TE gap above band 3 of a hexagonal photonic crystal of round holes, with plane group p31m

Light in the plane of an infinite crystal obeys −∇·(∇H/ε) = (2πν)² H, for the field perpendicular to the plane, where ν is 1 over the vacuum wavelength. The cell is spanned by two unit vectors 120° apart. With centres in fractional coordinates, ε = 1 in discs of radius 0.22 centred at (0, 0.65), (0.35, 0.35) and (0.65, 0); and ε = 9 elsewhere. Bound max ν₃(k) and min ν₄(k) over the Brillouin zone.

Bounds, including that on |k|, are rounded outwards (lower ones down, upper ones up). So are the percentages that bound gap/midgap, which come from the printed bounds on ν.

Wave vectors are listed in the reciprocal basis, so exp(2πi G·r) is periodic for integers G = (h, j), and |G|² = (4/3)[h² + hj + j²]. The discs fill f = 3×π×0.22²/(√3/2) ≈ 0.5267 of the cell. So 1/ε has mean 0.5793 and Fourier coefficients (8/9) × f F S, where F = 2J₁(x)/x at x = 2π|G| × radius, and S is the mean of exp(−2πi G·r) over the centres. These are the first few, with each entry calculated from unrounded values:

G | G² | x | F | S | coefficient
(1, 0) | 4/3 | 1.60 | 0.714 | −0.059 | −0.0196
(1, 1) | 4 | 2.76 | 0.305 | −0.495 + 0.856i | −0.0706 + 0.1222i
(2, 0) | 16/3 | 3.19 | 0.166 | 0.127 | 0.0099
(2, 1) | 28/3 | 4.22 | −0.069 | 0.018 − 0.150i | −0.0006 + 0.0049i
(3, 0) | 12 | 4.79 | −0.124 | 0.967 | −0.0561
(2, 2) | 16 | 5.53 | −0.123 | −0.476 − 0.830i | 0.0274 + 0.0477i
(3, 1) | 52/3 | 5.75 | −0.110 | −0.149 + 0.177i | 0.0077 − 0.0091i

Write [g] for a function's matrix in the kept plane waves. Ritz's method, with [1/ε], gives upper bounds. By Cauchy–Schwarz, multiplication by a positive g is at least the operator that is [1/g]⁻¹ on those waves and 0 on the rest. Apply that to g = 1/ε − 1/c, with a constant c > 9. The omitted waves then decouple and see ε = c. So replacing [1/ε] by 1/c + [1/g]⁻¹ gives lower bounds, so long as each omitted wave has |k + G|² ≥ cν².

Symmetry and time reversal leave 1/12 of the zone, a triangle with corners Γ = (0, 0), M = (1/2, 0) and K = (1/3, 1/3). There |k| ≤ 0.667, so c = (least omitted |G| − 0.667)²/0.78², rounded down, serves up to ν = 0.78. The usual inverse rule, [ε]⁻¹, is the limit c → ∞, which has no such guarantee. Where a coarse search puts the edges:

waves | next G² | c | ν₃ at Γ | ν₄ at M | ν₄ by the inverse rule | time
19 | 28/3 | 9.37 | [0.391, 0.696] | [0.407, 0.842] | 0.668 | 6 ms
61 | 76/3 | 31.3 | [0.459, 0.541] | [0.659, 0.796] | 0.675 | 18 ms
199 | 76 | 106 | [0.465, 0.493] | [0.679, 0.737] | 0.681 | 0.1 s
595 | 676/3 | 338 | [0.466, 0.482] | [0.684, 0.717] | 0.685 | 2.6 s

With 595 waves, the symmetry points and corners have:

k | vacuum ν² | ν₃ | ν₄
Γ | 0, 4/3 (×6) | [0.466, 0.482] | [0.693, 0.727]
M | 1/3 (×2), 1 (×2) | [0.421, 0.437] | [0.684, 0.717]
K | 4/9 (×3), 16/9 (×3) | [0.341, 0.355] | [0.733, 0.768]

The quadratic form is convex in k. So on a triangle, the top Ritz value in the centre's three lowest states is greatest at a corner, and bounds ν₃ from above. Five triangles give ν₃ ≤ 0.496:

corners | its ν there
Γ, (1/8, 0), (1/12, 1/12) | 0.496, 0.477, 0.475
(1/12, 1/12), (1/4, 0), (1/6, 1/6) | 0.479, 0.469, 0.444
(1/8, 0), (1/4, 0), (1/12, 1/12) | 0.477, 0.465, 0.475
(1/6, 1/6), M, K | 0.460, 0.481, 0.388
(1/4, 0), M, (1/6, 1/6) | 0.467, 0.463, 0.456

For ν₄, take the lower-bound form, replace it by its tangent in k at the centre, and add a large penalty, of rank three, on its own three lowest states there. The least eigenvalue is then at most ν₄², and concave in k, so it's least at a corner. Five triangles give ν₄ ≥ 0.673:

corners | its ν there
Γ, (1/4, 0), (1/6, 1/6) | 0.673, 0.685, 0.693
(1/6, 1/6), (1/3, 1/12), K | 0.695, 0.683, 0.723
(1/4, 0), M, (1/6, 1/6) | 0.685, 0.675, 0.690
(1/3, 1/12), (5/12, 1/6), K | 0.681, 0.705, 0.727
(1/3, 1/12), M, (5/12, 1/6) | 0.690, 0.677, 0.700

Now bisect the worst cell repeatedly, each half keeping its parent's bound if that is better.

triangles | max ν₃ ≤ | min ν₄ ≥ | gap/midgap ≥ | time
1 + 1 | 0.616 | 0.608 | not proved | 1.5 s
5 + 5 | 0.496 | 0.673 | 30.2% | 9.4 s
20 + 20 | 0.482 | 0.683 | 34.5% | 36 s

So 0.482 < ν < 0.683 has no TE mode. Conversely ν₃ ≥ 0.466 at Γ and ν₄ ≤ 0.717 at M, which encloses both edges and limits the ratio to 42.5%. Before rounding, the cutoff's uncertainty in those two levels makes up nearly all of the enclosures' combined width. Those two Ritz states hold 89% and 47% of their electric energy where ε = 9.

With 301 waves and other sizes:

radius | max ν₃ | min ν₄
0.19 | [0.426, 0.438] | [0.572, 0.611]
0.21 | [0.449, 0.469] | [0.641, 0.696]
0.23 | [0.485, 0.513] | [0.723, 0.786]
0.25 | [0.544, 0.605] | [0.810, 0.860]

Raising ε anywhere lowers every frequency, so 0.513 < ν < 0.641 stays free of TE modes even if each radius errs independently by up to 0.01.